Bounds on He₄⁶⁺ (regular tetrahedron, R = 1.25 bohr) carried over from other molecules

Two electrons move in the continuum around fixed nuclei: He(1), He(2), He(3) and He(4) form a regular tetrahedron of edge R, where R = 1.25. In atomic units Ĥ = h₁ + h₂ + 1/r₁₂, with h = −∇²/2 − 2/r_He(1) − 2/r_He(2) − 2/r_He(3) − 2/r_He(4). Energies omit the nuclear repulsion, 6·4/1.25 = 19.2. The point group is Td, with He(1) at (0.44, 0.44, 0.44), He(2) at (−0.44, −0.44, 0.44), He(3) at (0.44, −0.44, −0.44) and He(4) at (−0.44, 0.44, −0.44). How well do certified results for other charges and sizes bound the energy E of its lowest singlet and triplet, with no new integral?

Bounds are rounded outwards (lower ones down, upper ones up), with L/κ and its weighted sum rounded down and the cost of missing charge up. Percentages come from the printed numbers.

Let another molecule have the certified lower bound L, and fit on some of these centres when enlarged κ times. Scaling gives κT − ΣZ/r + 1/r₁₂ ≥ L/κ with its charges Z, where T is the kinetic energy. Averaging over equivalent placings shares those charges out. From a library of solved molecules of comparable charge and size, a linear program picks some, with weights w that use no more repulsion than Ĥ has (Σw ≤ 1), and leave a share t = 1 − Σwκ ≥ 0 of T. If charges totalling z are missing once w is rounded down, they and tT are bounded like a hydrogenic atom, which costs z²/t for singlets and 5z²/(8t) for triplets. Then E is at least Σ wL/κ less that cost. Each row names a molecule, its charges and the centres that it is put on, and κ is the first two centres' distance here over that in the molecule (rounded up if irrational).

singlets of diatomics | L | κ | Z at He(1) | L/κ | w
B₂⁸⁺ (5, 5) on He(1), He(2) | −34.558 | 1.25/1 = 1.25 | 2.5 | −27.647 | 0.8
weighted sum |  | 1 | 2 | −22.1176 | 0.8

No charge is missing, so E ≥ −22.1176.

singlets of up to three centres | L | κ | Z at He(1) | L/κ | w
He₃⁴⁺ (2, 2, 2) on He(1), He(2), He(3) | −10.830 | 1.25/1.25 = 1 | 1.5 | −10.830 | 1/6
He₃⁴⁺ (2, 2, 2) on He(1), He(2), He(3) | −8.049 | 1.25/2 = 0.625 | 1.5 | −12.879 | 0.5
Be₃¹⁰⁺ (4, 4, 4) on He(1), He(2), He(3) | −38.735 | 1.25/0.8 = 1.5625 | 3 | −24.791 | 1/3
weighted sum |  | 1 | 2 | −16.5082 | 1

No charge is missing, so E ≥ −16.5082.

singlets of up to four centres | L | κ | Z at He(1) | L/κ | w
He₃H⁵⁺ (2, 2, 2, 1) on He(1), He(2), He(3), He(4) | −7.929 | 1.25/2.5 = 0.5 | 1.75 | −15.858 | 0.101
Li₄¹⁰⁺ (3, 3, 3, 3) on He(1), He(2), He(3), He(4) | −35.151 | 1.25/0.8 = 1.5625 | 3 | −22.497 | 0.607
weighted sum |  | 0.9989375 | 1.99775 | −15.2574 | 0.708

With z = 4·0.00225 and t = 0.0010625, E ≥ −15.2574 − 0.0763 = −15.3337. From above, the library's best singlet trial function for this shape, that of Li₄¹⁰⁺ (3, 3, 3, 3) on He(1), He(2), He(3), He(4), with κ = 1.5625, has T ≤ 9.652, 1/r₁₂ ≤ 1.726 and Σ1/r ≥ 3.877 at He(1)/He(2)/He(3)/He(4), so E ≤ 9.652/1.5625² + (1.726 − 8·3.877)/1.5625 ≤ −14.792.

triplets of diatomics | L | κ | Z at He(1) | L/κ | w
B₂⁸⁺ (5, 5) on He(1), He(2) | −34.001 | 1.25/1 = 1.25 | 2.5 | −27.201 | 0.8
weighted sum |  | 1 | 2 | −21.7608 | 0.8

No charge is missing, so E ≥ −21.7608.

triplets of up to three centres | L | κ | Z at He(1) | L/κ | w
He₃⁴⁺ (2, 2, 2) on He(1), He(2), He(3) | −9.498 | 1.25/1.25 = 1 | 1.5 | −9.498 | 1/6
He₃⁴⁺ (2, 2, 2) on He(1), He(2), He(3) | −7.643 | 1.25/2 = 0.625 | 1.5 | −12.229 | 0.5
Be₃¹⁰⁺ (4, 4, 4) on He(1), He(2), He(3) | −35.182 | 1.25/0.8 = 1.5625 | 3 | −22.517 | 1/3
weighted sum |  | 1 | 2 | −15.2032 | 1

No charge is missing, so E ≥ −15.2032.

triplets of up to four centres | L | κ | Z at He(1) | L/κ | w
He₃H⁵⁺ (2, 2, 2, 1) on He(1), He(2), He(3), He(4) | −7.737 | 1.25/2.5 = 0.5 | 1.75 | −15.474 | 0.101
Li₄¹⁰⁺ (3, 3, 3, 3) on He(1), He(2), He(3), He(4) | −30.619 | 1.25/0.8 = 1.5625 | 3 | −19.597 | 0.607
weighted sum |  | 0.9989375 | 1.99775 | −13.4583 | 0.708

With z = 4·0.00225 and t = 0.0010625, E ≥ −13.4583 − 0.0477 = −13.5060. From above, the library's best triplet trial function for this shape, that of Li₄¹⁰⁺ (3, 3, 3, 3) on He(1), He(2), He(3), He(4), with κ = 1.5625, has T ≤ 13.010, 1/r₁₂ ≤ 1.219 and Σ1/r ≥ 3.737 at He(1)/He(2)/He(3)/He(4), so E ≤ 13.010/1.5625² + (1.219 − 8·3.737)/1.5625 ≤ −13.024.

Solving this system directly shows the losses. In brackets is each bound's distance from the direct upper bound, relative to the ionization energy (the ion's ground energy, from a separate trial function, less this level's upper bound: −7.969 + 14.801 = 6.832 for ¹A₁, −7.969 + 13.029 = 5.060 for ³T₂):

spin | direct enclosure | direct, without electron repulsion | carried lower bounds | carried upper bound
singlet | [−14.8019168, −14.8018875] | −15.940 (17%) | −22.1176 (107%), −16.5082 (25%), −15.3337 (7.8%) | −14.792 (0.14%)
triplet | [−13.0296364, −13.0295916] | −13.828 (16%) | −21.7608 (173%), −15.2032 (43%), −13.5060 (9.4%) | −13.024 (0.11%)

The carried bounds alone put the triplet at least 1.2860 above the singlet.